The quadrupole polarizability of a harmonic well with a repulsive 1/r² core, in two dimensions

One particle moves in the 2D continuum with H = −½∇² + V and V = 18/r² + r²/2. The positive function ψ = r⁶ exp(−r²/2) solves Hψ = Eψ with E = 7, and so is the ground state. For W = r² cos 2φ, bound α = 2⟨Wψ|(H − E)⁻¹|Wψ⟩/⟨ψ|ψ⟩ from both sides, using only averages in ψ. Bounds are rounded outwards. Widths are taken from the printed bounds; other table entries, intermediate steps and diagnostics use unrounded values.

As an exception, percentages come from the printed numbers.

The density ψ² has ⟨r²⟩ = 7, ⟨r⁴⟩ = 56 and ⟨r⁶⟩ = 504. With u = rψ′/ψ, ⟨u²r²⟩ = 84, ⟨u²r⁴⟩ = 1008 and ⟨u²r⁶⟩ = 13104, and by parts ⟨2urᵏ⟩ = −(k + 2)⟨rᵏ⟩. The angular factor Y = cos 2φ has mean square 1/2, and −r²∇²Y = 4Y.

For a trial response Fψ, the energy above E is ½⟨|∇F|²⟩, so Hylleraas's principle reads α ≥ ⟨4FW − |∇F|²⟩. With F = f(r)Y this is (1/2)⟨4fr² − f′² − 4f²/r²⟩. The best multiple of r² gives Kirkwood's α ≥ (1/2)×112²/56 = 112. Adding r⁴ gives the matrix [56, 672; 672, 10080] and source v = (112, 1008), so f = 4r² − r⁴/6 and α ≥ (1/2)×280 = 140.

From above, take any flow J that carries the induced charge, −∇·(ψ²J) = 2ψ²W. Then ⟨4FW − |∇F|²⟩ = ⟨|J|² − |J − ∇F|²⟩, so α ≤ ⟨|J|²⟩ (Thomson's principle), with no need for a gap. For J = aY r̂ + br∇Y, any a(r) fixes 4b = 2r³ + ra′ + (1 + 2u)a, and α ≤ (1/2)⟨a² + 4b²⟩. A purely angular flow gives α ≤ (1/2)⟨r⁶⟩ = 252. For a = cr, the bound is (1/8)[2016 − 2×448c + Bc²], with B = 4×84 − 8×7 = 280. At c = 8/5 it is α ≤ 812/5 = 162.4. Two terms have B = [280, 2688; 2688, 30240] and the source 4v, so a = 24r/11 − 2r³/33 and α ≤ 1764/11 ≈ 160.37.

With n terms on each side (powers 2, 4, 6, 8, … in f, and one lower in a):
n | ms | α ≥ | α ≤ | width/α
1 | 0.7 | 112 | 163 | 32%
2 | 2 | 140 | 161 | 13%
3 | 4 | 151.2 | 159.9 | 5.5%
4 | 8 | 155.7 | 159.7 | 2.5%
6 | 17 | 158.5 | 159.6 | 0.69%
8 | 38 | 159.21 | 159.56 | 0.22%
12 | 100 | 159.486 | 159.544 | 0.036%

Before rounding, the width is exactly ⟨|J − ∇F|²⟩. The flow accounts for 6.8% of it at n = 1 and 7.1% at n = 2. Kirkwood's value, 112, is 30% too low. Read backwards with the last row, Unsöld's α ≤ 2⟨W²⟩/Δ limits the gap Δ from E to this channel's spectrum to at most 0.3512.